The terms of spin 5/2 of g¹¹ with Coulomb repulsion in a trap: a test of Hund's first rule by pair counting

Eleven electrons occupy the 18 states of one l = 4 shell, without spin–orbit coupling. With n_λ the number of pairs of orbital angular momentum λ,
H = 100 n₀ + 37 n₁ + 25 n₂ − 2 n₃ − 5 n₄ − 21 n₅ − 14 n₆ − 21 n₇ + 26 n₈,
scaled and rounded from Coulomb repulsion between nodeless oscillator orbitals, less its monopole part. Bound E, the lowest of the 58 terms of spin 5/2, and compare it with the term that Hund's rules pick.

Bounds are rounded outwards (lower ones down, upper ones up), and the certificate's collected terms down. Gaps and percentages come from the printed numbers.

Hund's term ⁸K occurs once and contains the determinant with m = 4, …, −4 up and m = 4, 3 down. That has n₀ = 2/9, n₁ = 11/3, n₂ = 10/9, n₃ = 77/9, n₄ = 2, n₅ = 121/9, n₆ = 26/9, n₇ = 58/3 and n₈ = 34/9, so E(⁸K) = −472. Likewise m = 4, 3, 2, 1, 0, −1, −2, −3 up and m = 4, 3, 2 down is a ⁶R state with n₀ = 2/9, n₁ = 3, n₂ = 10/9, n₃ = 700/99, n₄ ≈ 2.34, n₅ ≈ 12.50, n₆ = 412/99, n₇ ≈ 18.93 and n₈ ≈ 5.66, so, from the unrounded numbers, E ≤ −435.9.

Minimizing ⟨H⟩ over mean n_λ ≥ 0, under conditions that every state obeys, bounds E from below. Of the 55 pairs, spin 5/2 makes Y = n₁ + n₃ + n₅ + n₇ = S(S + 1)/2 + 3·11·9/8 = 83/2 triplets. So E ≥ −1060.5, at n₅ = 83/2 and n₆ = 27/2. The squares of the charge and spin multipoles of rank k ≤ 8 can't be negative: G_k = 11 + 2 Σ R_k n_λ ≥ 0 and G′_k = 33 + 2 (Σ_(λ odd) − 3 Σ_(λ even)) R_k n_λ ≥ 0, with the 6j symbol R_k = 9(−1)^λ{4 4 λ; 4 4 k}. The seven holes form pairs too. In a channel of w = 2λ + 1 (singlet) or 3(2λ + 1) (triplet) states, reordering the operators counts h_λ = n_λ + w(1 − 2·11/18) ≥ 0 of them, so n₀ ≥ 2/9, n₁ ≥ 2, n₂ ≥ 10/9, n₃ ≥ 14/3, n₄ ≥ 2, n₅ ≥ 22/3, n₆ ≥ 26/9, n₇ ≥ 10 and n₈ ≥ 34/9. With v particles unpaired (the seniority), the quasi-spin Casimir gives n₀ = (11 − v)(9 − v)/36. The levels divide into 12 with v = 5 and 46 with v = 7, so n₀ ≤ 2/3.

Each step imposes the violated condition that raises the bound most. Only the closest runners-up are named, and bounds come from the unrounded minima.
1. G₂ = 11 + (1540 n₀ + 1309 n₁ + 883 n₂ + 334 n₃ − 230 n₄ − 665 n₅ − 791 n₆ − 392 n₇ + 784 n₈)/770 is −38.7 there. Imposing G₂ ≥ 0 gives E ≥ −653.7, at n₃ ≈ 15.02, n₄ = 27/2 and n₇ ≈ 26.48. In its place, n₈ ≥ 34/9 would give −909.4, n₁ ≥ 2 would give −944.5 and n₃ ≥ 14/3 would give −971.9.
2. G₄ = 11 + (2002 n₀ + 1001 n₁ − 299 n₂ − 949 n₃ − 467 n₄ + 581 n₅ + 721 n₆ − 784 n₇ + 196 n₈)/1001 is −30.3 there. Imposing G₄ ≥ 0 gives E ≥ −506.9, at n₂ = 27/2, n₃ ≈ 1.43, n₅ ≈ 18.90 and n₇ ≈ 21.17. In its place, n₅ ≥ 22/3 would give −601.3, n₁ ≥ 2 would give −626.7 and n₈ ≥ 34/9 would give −636.9.
3. G₆ = 11 + (2860 n₀ − 143 n₁ − 1469 n₂ + 442 n₃ + 1030 n₄ − 1205 n₅ + 601 n₆ − 152 n₇ + 16 n₈)/1430 is −20.6 there. Imposing G₆ ≥ 0 gives E ≥ −496.9, at n₂ ≈ 5.84, n₃ ≈ 17.67, n₅ ≈ 15.14, n₆ ≈ 7.66 and n₇ ≈ 8.69. In its place, n₀ ≥ 2/9 would give −497.1.
4. Imposing n₀ ≥ 2/9 gives E ≥ −487.5, at n₀ = 2/9, n₂ ≈ 5.93, n₃ ≈ 16.66, n₅ ≈ 14.87, n₆ ≈ 7.35 and n₇ ≈ 9.97. In its place, G₇ (which was −8.9) would give −493.7.
5. Imposing n₁ ≥ 2 gives E ≥ −484.3, at n₀ = 2/9, n₁ = 2, n₂ ≈ 5.93, n₃ ≈ 10.72, n₅ ≈ 11.54, n₆ ≈ 7.35 and n₇ ≈ 17.24. In its place, G₇ (which was −8.2) would give −484.5.
6. Imposing n₈ ≥ 34/9 gives E ≥ −482.9, at n₀ = 2/9, n₁ = 2, n₂ ≈ 3.98, n₃ ≈ 6.83, n₅ ≈ 11.07, n₆ ≈ 5.52, n₇ ≈ 21.60 and n₈ = 34/9. In its place, n₄ ≥ 2 would give −483.6.
7. G₃ = 11 − (770 n₀ + 539 n₁ + 167 n₂ − 191 n₃ − 365 n₄ − 245 n₅ + 119 n₆ + 392 n₇ − 196 n₈)/385 is −5.31 there. Imposing G₃ ≥ 0 gives E ≥ −482.1, at n₀ = 2/9, n₁ = 2, n₂ ≈ 3.57, n₃ ≈ 6.66, n₄ ≈ 2.25, n₅ ≈ 12.70, n₆ ≈ 3.68, n₇ ≈ 20.14 and n₈ = 34/9. In its place, n₄ ≥ 2 would give −482.2.
Now all 26 hold. For a certificate, subtract the conditions with rounded multipliers, collect terms, and give all 55 pairs the lowest coefficient:
H ≥ H − 20.69 G₂ − 5.369 G₄ − 0.3364 G₆ − 44.23 h₀ − 2.78 h₁ − 0.5068 h₈ − 0.1577 G₃ + 9.359 (Y − 83/2)
≥ −663.180 + 3.294 n₀ + 3.291 n₁ + 3.291 n₂ + 3.292 n₃ + 3.293 n₄ + 3.294 n₅ + 3.294 n₆ + 3.293 n₇ + 3.291 n₈
≥ −663.180 + 55·3.291 ≥ −482.2. The unrounded certificate, which isn't printed, proves the stronger −482.1.

The best S = 5/2 vector in 62 determinants, with n_λ ≈ 0.30, 3.41, 1.60, 7.83, 3.05, 12.63, 4.76, 17.63, 3.79, gives E ≤ −437.9. Its excess of 44.3 over −482.2 comes from the certificate's terms (multiplier times value in the unrounded state), led by 5.369·3.38 for G₄ (41%), 20.69·0.812 for G₂ (38%), 2.78·1.41 for h₁ (9%), 44.23·0.0818 for h₀ (8%) and 0.3364·3.77 for G₆ (3%). The linear program (5 ms) leaves a gap of 130% of 34.1, that vector's distance to ⁸K. For O cubic in the fermion operators, O†O + OO† ≥ 0 has no three-body part. These T1 and T2 conditions (0.1 s) raise the bound to −463.6 (gap 75%).
So 8.4 ≤ E − E(⁸K) ≤ 34.1, with the lower bound from the run with T1 and T2, whose own certificate isn't printed. The terms of spin 5/2 obey Hund's first rule, though the linear program alone can't show it.

Lower and upper bounds on the lowest term of each spin, measured from ⁸K:
S | how many | linear program | + T1, T2 | at most
7/2 | 4 | −39.8 | −27.1 | 0.0
5/2 | 58 | −10.1 | 8.4 | 34.1
3/2 | 266 | 13.5 | 37.0 | 66.0
1/2 | 400 | 28.2 | 55.7 | 84.8
The ground state has S = 7/2, and a change of spin costs at least 8.4.